Weighted Anderson clusters for the spin-½ Heisenberg bond-alternating diamond chain

Each cell n ∈ ℤ has spins aₙ, bₙ and cₙ of length ½ (ħ = 1), and

H = Σₙ [−aₙ·bₙ − aₙ·cₙ + bₙ·aₙ₊₁ + cₙ·aₙ₊₁ + 0.75 bₙ·cₙ].

Bound the ground-state energy per cell, e, by sharing each coupling among its copies in a finite cluster, equally and then optimally.

Gaps come from the printed, rounded bounds.

If the translates of K add up to H, then e is at least K's lowest level. All bounds are verified and rounded outwards. On the consecutive sites a₁, b₁, c₁, a₂ (written a₁…a₂), equal shares give

K = −a₁·b₁ − a₁·c₁ + b₁·a₂ + c₁·a₂ + (3/4) b₁·c₁.

For total spin 1, with a₁ + b₁ and a₁ + b₁ + c₁ of lengths (0, ½), (1, ½) or (1, 3/2), the matrix is [[1, 25√3/48, √6/6], [25√3/48, −1/24, √2/6], [√6/6, √2/6, −55/48]]. The sectors of K begin at −0.5625 for total spin 0 (2 multiplets), (3 − 16√2)/16 ≈ −1.227 for 1 (3) and 0.1875 for 2 (1). So e ≥ −1.227.

On a₁…a₃, equal shares give

K = −(1/2) (a₁·b₁ + a₂·b₂ + a₁·c₁ + a₂·c₂) + (1/2) (b₁·a₂ + b₂·a₃ + c₁·a₂ + c₂·a₃) + (3/8) (b₁·c₁ + b₂·c₂).

The sectors of K begin at −1.205 for total spin ½ (14 multiplets), −1.076 for 3/2 (14), −0.555 for 5/2 (6) and 0.1875 for 7/2 (1). So e ≥ −1.205.

The lowest multiplet has ⟨a₁·b₁⟩ = 0.236 and ⟨a₂·b₂⟩ = 0.208; ⟨a₁·c₁⟩ = 0.236 and ⟨a₂·c₂⟩ = 0.208; ⟨b₁·a₂⟩ = −0.459 and ⟨b₂·a₃⟩ = −0.489; ⟨c₁·a₂⟩ = −0.459 and ⟨c₂·a₃⟩ = −0.489. To first order, moving part of a positive coupling to a copy with a higher mean, or of a negative coupling to a copy with a lower mean, raises the level. Optimizing and rounding gives

K = −0.25 a₁·b₁ − 0.75 a₂·b₂ − 0.25 a₁·c₁ − 0.75 a₂·c₂ + 0.75 b₁·a₂ + 0.25 b₂·a₃ + 0.75 c₁·a₂ + 0.25 c₂·a₃ + 0.375 b₁·c₁ + 0.375 b₂·c₂.

The sectors of K begin at −1.189 for total spin ½, −1.031 for 3/2, −0.623 for 5/2 and 0.1875 for 7/2. So e ≥ −1.189.

Matrix-product states of bond dimension χ give e ≤ −1.064 (χ = 2), −1.116 (χ = 4), −1.127 (χ = 8) and −1.129 (χ = 16 to 48). For 14 of the 29 clusters tried, picked by their results, the table has the lower bound with equal shares, that level's total spin, and the bound with optimized shares. A gap is the distance to −1.129 as a fraction of |e| ≈ 1.129.

cluster | spins | states | equal shares | total spin | gap | optimized | gap | time
a₁…a₂ | 4 | 16 | −1.227 | 1 | 8.7% | −1.227 | 8.7% | 0.01 s
b₁…c₂ | 5 | 32 | −1.227 | ½ | 8.7% | −1.227 | 8.7% | 0.01 s
b₁…a₃ | 6 | 64 | −1.227 | 0 | 8.7% | −1.227 | 8.7% | 0.02 s
b₁…b₃ | 7 | 128 | −1.187 | ½ | 5.1% | −1.185 | 5.0% | 0.03 s
b₁…c₃ | 8 | 256 | −1.256 | 0 | 11% | −1.160 | 2.7% | 0.06 s
a₁…c₃ | 9 | 512 | −1.311 | ½ | 16% | −1.154 | 2.2% | 0.1 s
a₁…a₄ | 10 | 1024 | −1.172 | 1 | 3.8% | −1.151 | 1.9% | 0.1 s
b₁…b₄ | 10 | 1024 | −1.176 | 0 | 4.2% | −1.158 | 2.6% | 0.3 s
c₁…c₄ | 10 | 1024 | −1.373 | 0 | 22% | −1.154 | 2.2% | 0.4 s
b₁…c₄ | 11 | 2048 | −1.219 | ½ | 8.0% | −1.150 | 1.9% | 0.6 s
a₁…c₄ | 12 | 4096 | −1.256 | 1 | 11% | −1.150 | 1.9% | 4 s
a₁…a₅ | 13 | 8192 | −1.168 | ½ | 3.5% | −1.146 | 1.5% | 2 s
b₁…c₅ | 14 | 16384 | −1.216 | 0 | 7.7% | −1.141 | 1.1% | 9 s
a₁…b₅ | 14 | 16384 | −1.158 | 1 | 2.6% | −1.143 | 1.2% | 6 s

So −1.141 ≤ e ≤ −1.129. The lower bound comes from the row b₁…c₅, whose shares are listed below. Optimized, a₁…c₃ already beats the −1.158 of 14 spins with equal shares. The cluster b₁…b₄, which cuts a₁·b₁, a₁·c₁ on the left and a₄·c₄, b₄·a₅, b₄·c₄ on the right, leaves an optimized gap of 0.029, which is 1.3 times the 0.022 of a₁…a₄, which cuts b₀·a₁, c₀·a₁ on the left and a₄·b₄, a₄·c₄ on the right. On b₁…c₄ optimizing gains 0.069. With the rest kept equal, reweighting aₙ·bₙ and aₙ·cₙ alone recovers 72% of the unrounded gain; bₙ·aₙ₊₁ and cₙ·aₙ₊₁ alone, 11%; bₙ·cₙ alone, 83% (separate gains need not add up).

On b₁…c₅, the rounded shares below, listed from left to right, prove e ≥ −1.141. At the optimum, some state of the lowest level gives all copies of a term one mean. The means are uncertified.

term | copies' means at equal shares | new shares | common mean at the optimum | trial state
aₙ·bₙ | 0.21, 0.19, 0.21, 0.00 | −0.17, −0.36, −0.34, −0.13 | 0.202 | 0.198
aₙ·cₙ | 0.21, 0.19, 0.21, 0.00 | −0.17, −0.36, −0.34, −0.13 | 0.202 | 0.198
bₙ·aₙ₊₁ | −0.49, −0.45, −0.47, −0.49 | 0.09, 0.31, 0.39, 0.21 | −0.462 | −0.460
cₙ·aₙ₊₁ | −0.49, −0.45, −0.47, −0.49 | 0.09, 0.31, 0.39, 0.21 | −0.462 | −0.460
bₙ·cₙ | 0.25, 0.25, 0.25, 0.25, −0.75 | −0.01, 0.24, 0.36, 0.2, −0.04 | 0.250 | 0.250

Periodic rings have the uncertified energies per cell −1.0459 for 3 cells (above [−1.141, −1.129]), −1.1486 for 4 (below) and −1.1029 for 5 (above).

With coupling J on bₙ·cₙ, the cluster a₁…a₃ has these rounded best shares. The upper bounds use χ ≤ 16.

J | equal-share bound | shares of aₙ·bₙ | aₙ·cₙ | bₙ·aₙ₊₁ | cₙ·aₙ₊₁ | bₙ·cₙ | e ≥ | e ≤
0.375 | −1.299 | −0.25, −0.75 | −0.25, −0.75 | 0.75, 0.25 | 0.75, 0.25 | 0.1875, 0.1875 | −1.283 | −1.223
1.125 | −1.112 | −0.25, −0.75 | −0.25, −0.75 | 0.75, 0.25 | 0.75, 0.25 | 0.75, 0.375 | −1.095 | −1.035
1.5 | −1.125 | −0.5, −0.5 | −0.5, −0.5 | 0.5, 0.5 | 0.5, 0.5 | 0.75, 0.75 | −1.125 | −1.124999
2.25 | −1.6875 | −0.5, −0.5 | −0.5, −0.5 | 0.5, 0.5 | 0.5, 0.5 | 1.125, 1.125 | −1.6875 | −1.687499